Free energy of the Ising model with couplings of both signs on the triangular lattice with two types of bond

The infinite triangular lattice has sites A and B in each cell (x,y). With a bare letter meaning cell 0, the bonds of type 1 are the translates of A–A(0,1), A–B, A–B(−1,0), A–B(0,−1) and A–B(−1,−1); those of type 2 are the translates of B–B(0,1). Each site has a spin + or −, and δᵢⱼ is 1 for equal spins and 0 otherwise. The Boltzmann weight has a factor (5/6)^δᵢⱼ for each bond of type 1 and 3^δᵢⱼ for each bond of type 2. Up to a shift of the energy's zero, that is H = −ΣJσᵢσⱼ with βJ₁ = −0.091 and βJ₂ = 0.549. Z sums these weights on a box of N sites with free boundaries. Bound p = lim (ln Z)/N, which is −βf per site.

Bounds are rounded outwards (lower ones down, upper ones up). Gaps and percentages come from the printed numbers.

Give the states +, − independent probabilities (3/5, 2/5) on A; (1/6, 5/6) on B. By Gibbs–Bogoliubov, p is at least any state's entropy plus its mean log weight, here 0.56179 + (169/150) ln(5/6) + (13/36) ln 3, so p ≥ 0.7530.

Order the sites by y, then x, then letter, and write the weight as a product of one factor W per site, which depends on that site and on a few earlier ones, its shield. Summing over the last site turns its W into a number R(shield), and so on backwards, so each site multiplies Z by between min R and max R. Moving a positive factor from some sites in one W to their translates in another leaves p unchanged, and can make R more even. Each site is numbered 0, and its shield 1, 2, … is the first k of its list, but always includes those before the semicolon, with which it interacts.
A: B(−1,0), B(0,−1), A(0,−1), B(−1,−1); B(1,−1), A(1,−1), B(−2,0), A(−1,0), B(2,−1), A(2,−1), B(−3,0)
B: A, B(0,−1); B(1,−1), B(−1,0), A(1,−1), B(2,−1), B(−2,0), A(2,−1), A(−1,0), B(3,−1), B(−3,0)
Shield states are listed up to reversing all spins.

With nothing moved, only the sites that interact with site 0 matter.
A: W = (5/6)^(δ₀₁ + δ₀₂ + δ₀₃ + δ₀₄), so R(++++) = 0.482 + 1 = 1.482, R(++−−) = R(+−+−) = R(+−−+) = 2×0.6944 ≈ 1.389, and otherwise R = 1.412.
B: W = (5/6)^δ₀₁ · 3^δ₀₂, so R(++) = 5/2 + 1 = 7/2, R(+−) = 5/6 + 3 = 23/6.
Hence, rounding outwards, 1.388 × 7/2 ≤ e^(2p) ≤ 1.483 × 23/6, and 0.790 ≤ p ≤ 0.869.

At k = 2, move factors from 3,4 of A to 0,1 of A; 2,3 of A to 0,1 of B and 1,2 of B to 0,2 of A.
A: W = (5/6)^(δ₀₁ + δ₀₂ + δ₀₃ + δ₀₄) · (38/37)^(δ₀₁ − δ₃₄) · (36/37)^δ₂₃ · (25/27)^δ₀₂, so R(++++) = 1.382, R(+++−) = 1.346, R(++−+) = 0.5503 + 0.8333 ≈ 1.384, R(++−−) = 1.319, R(+−++) = 1.330, R(+−+−) = 1.356, R(+−−+) = 1.320, R(+−−−) = 0.8108 + 0.5076 ≈ 1.318.
B: W = (5/6)^δ₀₁ · 3^δ₀₂ · (37/36)^δ₀₁ · (27/25)^δ₁₂, so R(++) = 111/40 + 27/25 = 771/200, R(+−) = 185/216 + 3 = 833/216.
Hence, rounding outwards, 1.318 × 771/200 ≤ e^(2p) ≤ 1.384 × 833/216, and 0.812 ≤ p ≤ 0.838.

Next, arbitrary moved factors are optimized for each side separately, the lower one by a local search. The upper bound is then the Markov entropy decomposition, which replaces the entropy per site by that of a site given its shield. Gaps are relative to Δ = p − 0.7399, the gain over uniformly random states, which is 0.0850 at the midpoint of the best bounds.
k | shield states | p ≥ | p ≤ | gap/Δ | time
2 | 10 | 0.815 | 0.835 | 24% | 0.2 s
3 | 12 | 0.815 | 0.835 | 24% | 0.2 s
4 | 16 | 0.8224 | 0.8271 | 5.5% | 0.2 s
5 | 32 | 0.82450 | 0.82534 | 0.99% | 0.3 s
7 | 128 | 0.82483 | 0.82502 | 0.22% | 0.4 s
9 | 512 | 0.824904 | 0.824933 | 0.034% | 1 s
11 | 2,048 | 0.8249152 | 0.8249213 | 0.0072% | 19 s

Adding B(1,−1) for A and A(1,−1) for B at k = 5 divides the gap by 5.6, while adding B(1,−1) for B at k = 3 doesn't change it to the digits shown. The Bethe approximation, 0.8222, lies 3.2% of Δ below the best lower bound. At k = 9, the upper bound is 0.869 with nothing moved, no better with one-site factors, 0.824987 with pairs, no better with triples and 0.824933 with four-site factors, as with all factors.

The local distribution that attains the k = 11 upper bound has, uncertified, ⟨δᵢⱼ⟩ = 0.445 on type 1 and ⟨δᵢⱼ⟩ = 0.755 on type 2, against 0.451 and 0.722 in the product state. With the weight 3^(δᵢⱼ) changed to w^(δᵢⱼ), w = 300/101 gives p ≤ 0.8211686 and w = 303/100 gives p ≤ 0.8286831. As p is convex in ln w, with slope (1/2)⟨δᵢⱼ⟩ on type 2, chords to p ≥ 0.8249152 prove 0.7530 ≤ ⟨δᵢⱼ⟩ ≤ 0.7574, averaged over bonds of type 2.